Free energy of the spin-½ XYZ model on the bilayer kagome lattice at T = 8

The infinite bilayer kagome lattice has sites A to F in each cell (x,y). The bonds are A–B, A–C, A–C(−1,0), A–E, A–E(0,−1), B–D, B–D(−1,0), B–F, B–F(0,−1), C–D, C–E, C–E(1,−1), D–F, D–F(1,−1), E–F and their translates, where a bare letter means cell 0. Each site has Pauli matrices X, Y, Z, and H is the sum of −XᵢXⱼ + 2 YᵢYⱼ − 3 ZᵢZⱼ over bonds. Bound f = −T ln tr e^(−H/T) per site.

Bounds are rounded outwards (lower ones down, upper ones up). Gaps and their scale Δ come from the printed numbers, and Δ is rounded up.

Cover the lattice with copies of a tile of N sites. The product of their Gibbs states gives Nf ≤ −T ln tr e^(−H_tile/T) + ⟨cut bonds⟩ (Gibbs–Bogoliubov). For a lower bound, put bonds related by H's symmetries in one class, and divide each coupling in the tile by the share of its class that the tiles keep. H is then the mean of that tiling's symmetric images, and as f is concave in H, Nf is at least the scaled tile's free energy.

The tile 1 = A, 2 = B, 3 = C, 4 = D, 5 = E, 6 = F has the trace e^(3.86) + e^(3.67) + e^(2.25) + e^(2.06) + 2e^(2.01) + … ≈ 197.446, and the cut bonds average zero, so f ≤ −7.0472. Scaling 1–3, 2–4, 1–5, 3–5, 2–6, 4–6 by 2 makes the trace e^(6.43) + e^(6.24) + e^(4.67) + e^(4.60) + 2e^(3.00) + … ≈ 1542.6, so f ≥ −9.7883.

Now order the sites by y, then x, then letter. Give each a shield, a few earlier sites, and let h be its bonds to earlier sites. By strong subadditivity, f is at least the mean over sites of ⟨h⟩ − T[S(site and shield) − S(shield)]. Each term alone is at least −T ln λmax(R), where R is e^(−h/T) traced over the site.
A has the earlier neighbours C(−1,0), E(0,−1), and R has eigenvalues 2.000, 2.402, 2.739, 2.942. Its shield then grows by E(1,−1), D(−1,0).
B has the earlier neighbours A, D(−1,0), F(0,−1), and R has eigenvalues 2.251 (×4), 2.852 (×2), 3.887 (×2). Its shield then grows by F(1,−1).
C has the earlier neighbours A, E(1,−1), and R has eigenvalues 2.000, 2.402, 2.739, 2.942. Its shield then grows by B, F(1,−1).
D has the earlier neighbours C, B, F(1,−1), and R has eigenvalues 2.251 (×4), 2.852 (×2), 3.887 (×2). Its shield then grows by F(2,−1).
E has the earlier neighbours C, A, and R has eigenvalues 2.000, 2.402, 2.739, 2.942. Its shield then grows by D, B.
F has the earlier neighbours E, D, B, and R has eigenvalues 2.251 (×4), 2.852 (×2), 3.887 (×2). Its shield then grows by F(−1,0).
So −(4/3) ln(2.942 × 3.887 × 2.942 × 3.887 × 2.942 × 3.887) gives f ≥ −9.75. The Markov entropy decomposition instead minimizes that mean over density matrices that agree wherever their images under H's symmetries overlap, with shields grown to k sites. Its gap to the best tiling's f ≤ −7.0472 is given relative to Δ = 2.95, the most that the best lower bound lets f lie below −T ln 2.
k | unknown averages | f ≥ | gap/Δ | time
2 | 42 | −8.8669 | 62% | 0.4 s
3 | 93 | −8.5960 | 53% | 0.4 s
4 | 414 | −8.4874 | 49% | 2 s

These are some uncertified averages in the density matrices that attain those bounds, with a dash where none of them holds the sites.
average | k = 2 | k = 3 | k = 4
⟨XX⟩ on A, B | 0.167 | 0.166 | 0.132
⟨YY⟩ on A, B | −0.206 | −0.205 | −0.162
⟨ZZ⟩ on A, B | 0.714 | 0.722 | 0.719
⟨XX⟩ on A, C | 0.166 | 0.159 | 0.152
⟨YY⟩ on A, C | −0.168 | −0.161 | −0.155
⟨ZZ⟩ on A, C | 0.677 | 0.691 | 0.701
⟨ZZ⟩ on A, E(1,−1) | 0.870 | 0.688 | 0.696
⟨ZZ⟩ on C(−1,0), E(1,−1) | – | 0.806 | 0.721
⟨ZZ⟩ on E(0,−1), E(1,−1) | – | 0.806 | 0.711

With translations as the only lattice symmetry, k = 3 gives −8.7926. For comparison, the high-temperature series −T ln 2 − (35/2)T⁻¹ − (85/3)T⁻² + (311/4)T⁻³ is no bound. It is set beside the bounds on f here.
T | k = 3 ≥ | tiles ≤ | series
32 | −22.771 | −22.523 | −22.753
16 | −12.401 | −11.804 | −12.276
8 | −8.596 | −7.047 | −8.024
4 | −8.179 | −5.576 | −7.704
2 | −8.321 | −5.280 | −7.501